Torsional levels of pyrrole-2-carboxylic acid

Let φ be the O(terminal)–C–C–N dihedral angle of pyrrole-2-carboxylic acid (SMILES O=C(O)c1ccc[nH]1), with the dihedral O–C–O–H near 0°. In cm⁻¹, on 2π-periodic functions,

H = −F d²/dφ² + V, F = 0.703, V = 2199 − 208 cos φ − 2057 cos 2φ − 7 cos 3φ + 73 cos 4φ.

V was fitted to MP2/def2-TZVP energies along a relaxed scan (rms error 6 cm⁻¹), and F to the inverse reduced moment of inertia; the rounded numbers define H. Let E₀ < E₁ < … be the levels whose states are even in φ. Bound the ground level E₀ and the spacings above it, and find what they prove about the shape of pyrrole-2-carboxylic acid. All claims are about this model, not about experiment.

Bounds, including derived ones, the tabulated min U and any figure marked "at least", are rounded outwards (lower ones down, upper ones up). Percentages come from the printed numbers.

Between 0° and 180°, V peaks at 91° (4330.9). The well at 0° has V = 0.0000 and V″ = 7331.000, so its harmonic quantum is √(2·0.703·7331.000) = 101.5253 and its harmonic ground level 50.7627. The well at 180° has V = 430.0000 and V″ = 6789.000, so its harmonic quantum is √(2·0.703·6789.000) = 97.7002 and its harmonic ground level 478.8501.

For any S(φ), Barta's inequality with exp S gives E₀ ≥ min U, where U = V − 0.703(S″ + S′²). A cosine series S makes U a polynomial in cos φ, whose minimum is checked by Sturm's theorem.

S = 72.04 cos φ gives U ≈ 374.7988 − 157.3559 cos φ − 232.7988 cos 2φ − 7.0000 cos 3φ + 73.0000 cos 4φ, with the minima 50.6155 at 5° and 357 at 154°.

S = 75.86 cos φ − 0.95 cos 2φ gives a U with the minima 50.6336 at 5° and 51.8070 at 129°.

S = 75.205443 cos φ + 0.4777136 cos 2φ − 0.55974465 cos 3φ gives a U with the minima 50.671253 at 0°, 50.671253 at 8° and 382 at 180°.

cosines in S | best min U found | distance to the upper bound 50.671268, relative to the zero-point energy 50.7 | time
1 | 50.615 | 0.11% | 80 ms
2 | 50.633 | 0.075% | 100 ms
3 | 50.671252 | 3.2×10⁻⁵% | 200 ms

Excited levels need another argument. Keep cos mφ for m ≤ M. Within the omitted waves H ≥ 0.703m², and only the first 4 of them couple back, so a finite matrix bounds every level from below. That floor passes E₃ only from m ≈ √(478.8/0.703) = 26.1. The upper ends are Ritz values, and the results after this table use M = 60. Rows that would repeat the one above are left out.

M | E₀ | E₃ | time
10 | [−461, 82] | [118, 1021] | 7 ms
20 | [−240, 52] | [295, 590] | 10 ms
30 | [50.661, 50.672] | [282, 479] | 20 ms
40 | [50.671267, 50.671268] | [478.761377, 478.761378] | 30 ms

In this table Barta's bound with 3 cosines is passed at M = 40. The lowest harmonic level, 50.7627, is too high by at least 0.091.

With E₁ in [252.6056, 252.6057], the spacing E₁ − E₀ is 201.93 to 201.94. The same truncation works in the other sector, where the bounds are subtracted before rounding. Among sin mφ, the lowest level is 101.15 to 101.16 above E₀. E₀ is about 4280.2 below the lowest peak, at 91°.

Which levels belong to the well at 180°? A Ritz vector's residual, over the certified distance to the neighbouring levels, bounds the error in any probability (Davis–Kahan), here by 1×10⁻⁶. The weights from 91° to 180°, with its symmetric images, are:

level | energy | weight
E₀ | [50.671267, 50.671268] | ≤ 0.001
E₁ | [252.6056, 252.6057] | ≤ 0.001
E₂ | [452.9752, 452.9753] | ≤ 0.001
E₃ | [478.761377, 478.761378] | ≥ 0.999

So E₃ is the first of these levels to lie mostly in that range, and it is below the well's rim, 4330.9. That conformer of pyrrole-2-carboxylic acid is 428.09 to 428.10 cm⁻¹ above the ground level. Against the well at 0°, the minima alone would say 430.00, and the harmonic levels 428.09.

Gaps and ratios use the printed bounds unless stated. Intermediate decimals and uncertified values are each rounded from full precision, but the harmonic levels and the differences between wells use the printed ones.